Lowest energy at 3/2 flux quanta per cell in an oblique lattice with plane group p2

A spinless charge in the infinite plane has H = (−i∇ − A)² + V, with

V = −0.1 C₁ + 0.1 C₂ + 0.2 C₃
C₁ = cos x
C₂ = cos y
C₃ = cos(x − y)

The coordinates are the phases bᵢ·r of the cell's reciprocal basis, so ∇² = ∂x² + 0.5∂x∂y + 2∂y², with energies in units of ħ²b₁²/2m. Reciprocal vectors G = (h, j) have integer entries, and |G|² = h² + 0.5hj + 2j². Lengths are in units of 1/b₁. The field B = curl A is uniform, and B times the cell's area is 2π × 3/2. Bound the bottom E₀ of the spectrum.

Bounds are rounded outwards (lower ones down, upper ones up) unless marked ≈, and the factors exp(−X/2) and √(1 − exp(−X)) below are rounded up. Percentages come from the printed numbers.

The cell's area is 4π²/√1.9375, so B ≈ 0.3323015, and without V the Landau levels are (2n + 1)B. Term by term, V ≥ v = −(0.1×1 + 0.1×1 + 0.2×1) = −0.4. Hence E₀ ≥ B + v ≥ −0.0677. By the diamagnetic inequality, E₀ is also at least its value with no field, which plane waves put above −0.0166. To mix the two, let K = (−i∇ − A)² ≥ B and write H = 0.8K + (0.2K + V). The bracket is at least the bottom of −0.2∇² + V, which plane waves put above −0.0924. So E₀ ≥ 0.8B − 0.0924 ≥ 0.1734, better than either.

Let P project on the lowest Landau level. It turns a wave exp(iG·r) into exp(−X/2) times a unitary, with X = |G|²/2B. These are the waves of V and V²:

wave | G² | sum of coefficients' sizes ≤ | X | exp(−X/2) ≤
C₁ | 1 | 1 | 1.5047 | 0.472
C₂ | 2 | 1 | 3.01 | 0.223
C₃ | 2.5 | 1 | 3.76 | 0.153
C₄ = cos(x + y) | 3.5 | 1 | 5.27 | 0.072
C₅ = cos 2x | 4 | 1 | 6.02 | 0.050
C₆ = cos(2x − y) | 5 | 1 | 7.52 | 0.024
C₇ = cos(x − 2y) | 8 | 1 | 12.0 | 0.003
C₈ = cos 2y | 8 | 1 | 12.0 | 0.003
C₉ = cos(2x − 2y) | 10 | 1 | 15.0 | 0.001

So ‖PVP‖ ≤ 0.1×0.472 + 0.1×0.223 + 0.2×0.153 = 0.1001. Each wave leaks out of the level with amplitude √(1 − exp(−X)), so the squared coupling to higher levels is at most (0.1×0.882 + 0.1×0.976 + 0.2×0.989)² ≤ 0.1472. It's also at most ‖PV²P‖, and
V² = 0.03 + 0.02 C₁ − 0.02 C₂ − 0.01 C₃ − 0.01 C₄ + 0.005 C₅ − 0.02 C₆ + 0.02 C₇ + 0.005 C₈ + 0.02 C₉
makes that at most 0.03 + 0.02×0.472 + 0.02×0.223 + 0.01×0.153 + 0.01×0.072 + 0.005×0.05 + 0.02×0.024 + 0.02×0.003 + 0.005×0.003 + 0.02×0.001 ≤ 0.0470. The two blocks of H are at least B − 0.1001 ≥ 0.23220 and 3B + v ≥ 0.59690. The 2×2 matrix with that diagonal and squared coupling 0.047 gives E₀ ≥ 0.1312, which is no improvement. From above, the level's Gaussian state damps each wave by exp(−X). Centred at (0, 1)π, where C₁ ≈ 1.00, C₂ ≈ −1.00 and C₃ ≈ −1.00, it gives E₀ ≤ 0.3006.

The unitaries for (1, 0) and (0, 1) commute up to exp(±2πi × 2/3), so they reduce to 3×3 clock and shift matrices, times phases exp(iθ₁) and exp(iθ₂). Now let P keep N levels. At each θ, Ritz's method gives an upper bound. Any E < (2N + 1)B + v is a lower one if no eigenvalue falls below it on subtracting [PV²P − (PVP)²]/[(2N + 1)B + v − E] (Schur). The best state's energy is stationary in θ, so a grid of half-spacing δ misses it by at most ½Σ|V(G)|(|h| + |j|)²δ² ≈ 0.500δ², an allowance that the lower bounds include.

N | (2N + 1)B + v | E₀ ≥ | E₀ ≤ | width/(B − E₀) | allowance for θ | time
1 | 0.60 | 0.1872 | 0.2780 | 123% | 0.0017 | 0.5 s
2 | 1.26 | 0.2422 | 0.2773 | 48% | 0.00019 | 0.9 s
4 | 2.59 | 0.2568 | 0.2636 | 9.2% | 0.00019 | 0.9 s
8 | 5.25 | 0.25861 | 0.25883 | 0.30% | 2.1×10⁻⁵ | 1.4 s
20 | 13.22 | 0.258645 | 0.258667 | 0.030% | 2.1×10⁻⁵ | 3.8 s

So 0.258645 ≤ E₀ ≤ 0.258667, and the lattice lowers the energy by between 0.073634 and 0.073657. The lowest level's upper bound alone finds 74% of the proved 0.073634. At other fields:

flux quanta | B | E₀ | B − E₀
0 | 0 | [−0.0166, −0.0165] | [0.0165, 0.0166]
1 | 0.22153 | [0.1675, 0.1678] | [0.0537, 0.0541]
3/2 | 0.3323015 | [0.258645, 0.258667] | [0.073634, 0.073657]
4 | 0.88614 | [0.7233, 0.7235] | [0.1626, 0.1629]